Weighted cluster bounds for the attractive Hubbard model on the diamond-decorated square lattice at n = 1

Spin-½ electrons move on an infinite two-dimensional lattice with sites A, B, C, D and E in each cell. Each cell's bonds, with the far end's cell offset in brackets, are A–B, A–C, A–D, A–E, B–A(1,0), C–A(1,0), D–A(0,1), E–A(0,1). Coordination numbers are 8 for A, and 2 for B, C, D and E.

  H = −Σ_bonds t T_ij + Σ_sites (U/2) q_i²,

with T_ij = Σ_σ (c†_iσ c_jσ + h.c.) and q_i = n_i − 1. Here t = 1 and U = −1. There is n = 1 electron per site, and e is the ground-state energy per site. How well do clusters of 2 to 9 sites, and stars, bound e from below?

Bounds are rounded outwards (lower ones down, upper ones up), and levels are rounded down unless marked “about”. Unless stated otherwise, gaps and percentages come from the printed numbers.

Single bonds. Sharing each site's terms equally among its bonds writes H as a sum of two-site operators h.
  8 per cell (1 = A, 2 = B): h = −T_12 − 0.0625 q_1² − 0.25 q_2². Its covalent and even ionic singlets form [[0, −2], [−2, −0.3125]]. With N = 0 to 4 electrons the lowest levels are −0.3125, −5/32 − (1/32)√1033 ≥ −1.1607, −2.1624, −5/32 − (1/32)√1033 ≥ −1.1607 and −0.3125.
The minima add, so e ≥ 8 × (−2.1624)/5 ≥ −3.4599.

Stars. Give each site its own terms and half of each of its bonds. Its neighbours then enter through a single orbital 2, with hopping ½√(Σt²).
  A: Σt² = 8 × 1², so h = −√2 T_12 − 0.5 q_1², with lowest levels −0.5, −0.25 − 0.25√33 ≥ −1.6862, −0.25 − 0.25√129 ≥ −3.0895, −0.25 − 0.25√33 ≥ −1.6862 and −0.5 for N = 0 to 4.
  B, C, D and E: Σt² = 2 × 1², so h = −√0.5 T_12 − 0.5 q_1², with lowest levels −0.5, −1, −0.25 − 0.25√33 ≥ −1.6862, −1 and −0.5 for N = 0 to 4.
So e ≥ [−3.0895 + 4 × (−1.6862)]/5 ≥ −1.9669.

Upper bounds come from trial states. Uncorrelated sites, filled at random so as to minimize just the on-site terms, have energy −0.5. A BCS state (on-site pair amplitudes up to 0.39) gives e ≤ −1.4500. Separate strips holding 7/8 of the bonds, in matrix-product states of bond dimension 50, give e ≤ −1.3640. A gap is the distance from a lower bound to −1.4500, relative to the energy −0.5 + 1.4500 = 0.9500 gained over the uncorrelated sites.

Anderson's clusters. Averaging a ground state over the lattice's symmetries keeps its energy and gives equivalent terms equal means. The equivalent sites are B ~ C ~ D ~ E. So if a cluster operator h has the same total coefficient, for each type of term, as one cell of H, then 5e = ⟨h⟩, which is at least the lowest level λ of h over all sectors of particle number and Sᶻ. Particle–hole symmetry makes a chemical potential unnecessary. A cluster's means refer to the lowest state of h, or to a mixture if there are several. The table gives the lower bound on e when each total is shared equally, and when the shares are optimized. Sites are named by position, so B10 is site B of cell (1,0).
row | sites | shape | bonds | largest sector | equal weights | optimized | gap | seconds
(a) | A00 B00 C00 | path | 2 | 9 | −2.5716 | −2.5716 | 118% | <0.1
(b) | A00 B00 A10 | path | 2 | 9 | −2.5357 | −2.5357 | 114% | <0.1
(c) | A00 B00 C00 A10 | 4-ring | 4 | 36 | −1.9273 | −1.9273 | 50% | <0.1
(d) | A00 B00 C00 D00 A10 | 4-ring, one dangling site | 5 | 100 | −2.0875 | −1.9202 | 49% | 0.2
(e) | A00 B00 C00 D00 E00 A01 | 4-ring, two dangling sites | 6 | 400 | −1.9996 | −1.9120 | 49% | 0.4
(f) | A00 B00 C00 D00 A01 A10 | 4-ring, two dangling sites | 6 | 400 | −2.0635 | −1.9200 | 49% | 0.7
(g) | A00 B00 C00 D00 E00 A01 A10 | two 4-rings | 8 | 1225 | −1.8657 | −1.8229 | 39% | 0.6
(h) | A00 B00 C00 D00 E00 A01 B01 A10 | two 4-rings, one dangling site | 9 | 4900 | −1.9358 | −1.8228 | 39% | 5
(i) | A01 B01 C01 A10 D10 E10 A11 B11 | two 4-rings, one dangling site | 9 | 4900 | −1.9218 | −1.7664 | 33% | 6
(j) | A00 B00 C00 D00 E00 A01 B01 C01 A10 | two 4-rings, two dangling sites | 10 | 15876 | −1.8955 | −1.8223 | 39% | 42
With equal weights (d), (e), (f), (h), (i) and (j) each lose to some smaller cluster. Optimized, (g) with 7 sites beats every equal-weight row.

Number the sites as listed, from 1. Row (d) has bonds 12 13 14 25 35. Its optimized weights round to
  h = −4.01(T_12 + T_13)/2 − 0.06 T_14 − 3.93(T_25 + T_35)/2 − 0.3 q_1² − 0.2 q_5² − 2.02(q_2² + q_3²)/2 + 0.02 q_4².
With 0, 1, 2, … electrons the lowest levels are about −2.50, −5.86, −9.54, −9.576, −9.600, −9.601, −9.600, −9.576, −9.54, −5.86, −2.50. The proved minimum gives e ≥ −9.6012/5 ≥ −1.9203. A separate certificate, not shown, has less rounded coefficients, and its own minimum over all particle numbers gives −1.9202.

Row (e) has bonds 12 13 14 15 46 56. Its optimized weights round to
  h = −0.79(T_12 + T_13)/2 − 4(T_14 + T_15)/2 − 3.21(T_46 + T_56)/2 − 0.37 q_1² − 0.13 q_6² − 0.12(q_2² + q_3²)/2 − 1.88(q_4² + q_5²)/2.
The levels are about −2.50, −5.57, −8.96, −9.22, −9.560, −9.529, −9.560, −9.529, −9.560, −9.22, −8.96, −5.57, −2.50. The proved minimum gives e ≥ −9.5600/5 = −1.9120.

Row (i) has bonds 12 13 27 37 45 46 57 67 78. In its certificate, h is the sum over rows of the coefficient times the average of the operators.
operators | equal share | mean at equal shares (uncertified) | optimized coefficient, rounded
T_ij, total −8:
  T_12, T_13, T_45, T_46 | 4/9 | 1.24 | −0.64
  T_27, T_37, T_57, T_67 | 4/9 | 0.64 | −5.98
  T_78 | 1/9 | 1.52 | −1.38
q_i² on A, total −0.5:
  q_1², q_4² | 2/3 | 0.54 | 0.21
  q_7² | 1/3 | 0.53 | −0.71
q_i² on B, C, D and E, total −2:
  q_2², q_3², q_5², q_6² | 4/5 | 0.68 | −1.58
  q_8² | 1/5 | 0.60 | −0.42
The levels are about −2.50, −5.25, −8.41, −8.61, −8.794, −8.831, −8.832, −8.831, −8.832, −8.831, −8.832, −8.831, −8.794, −8.61, −8.41, −5.25, −2.50. The proved minimum gives e ≥ −8.8317/5 ≥ −1.7664. Equal weights let ⟨T_78⟩ exceed ⟨T_27⟩ by 0.88, and the optimum brings both to about 0.89.

Reweighting (i) gains 0.1554, or 33% of its gap at equal weights. By the unrounded bounds of separate runs, reweighting only T_ij gives 89% of that gain and only q_i² gives 2%.

The gap 0.3164 of (i) splits among the terms of H by the difference of their uncertified means:
term | coefficient per site | mean in the bound | in the best trial state | part of the gap
T_ij | −1.6 | 0.889 | 0.675 | 0.342
q_i² on A | −0.1 | 0.531 | 0.505 | 0.003
q_i² on B, C, D and E | −0.4 | 0.727 | 0.799 | −0.029

Result: −1.7664 ≤ e ≤ −1.4500, a gap of 33%. The lower bound comes from row (i), as worked above.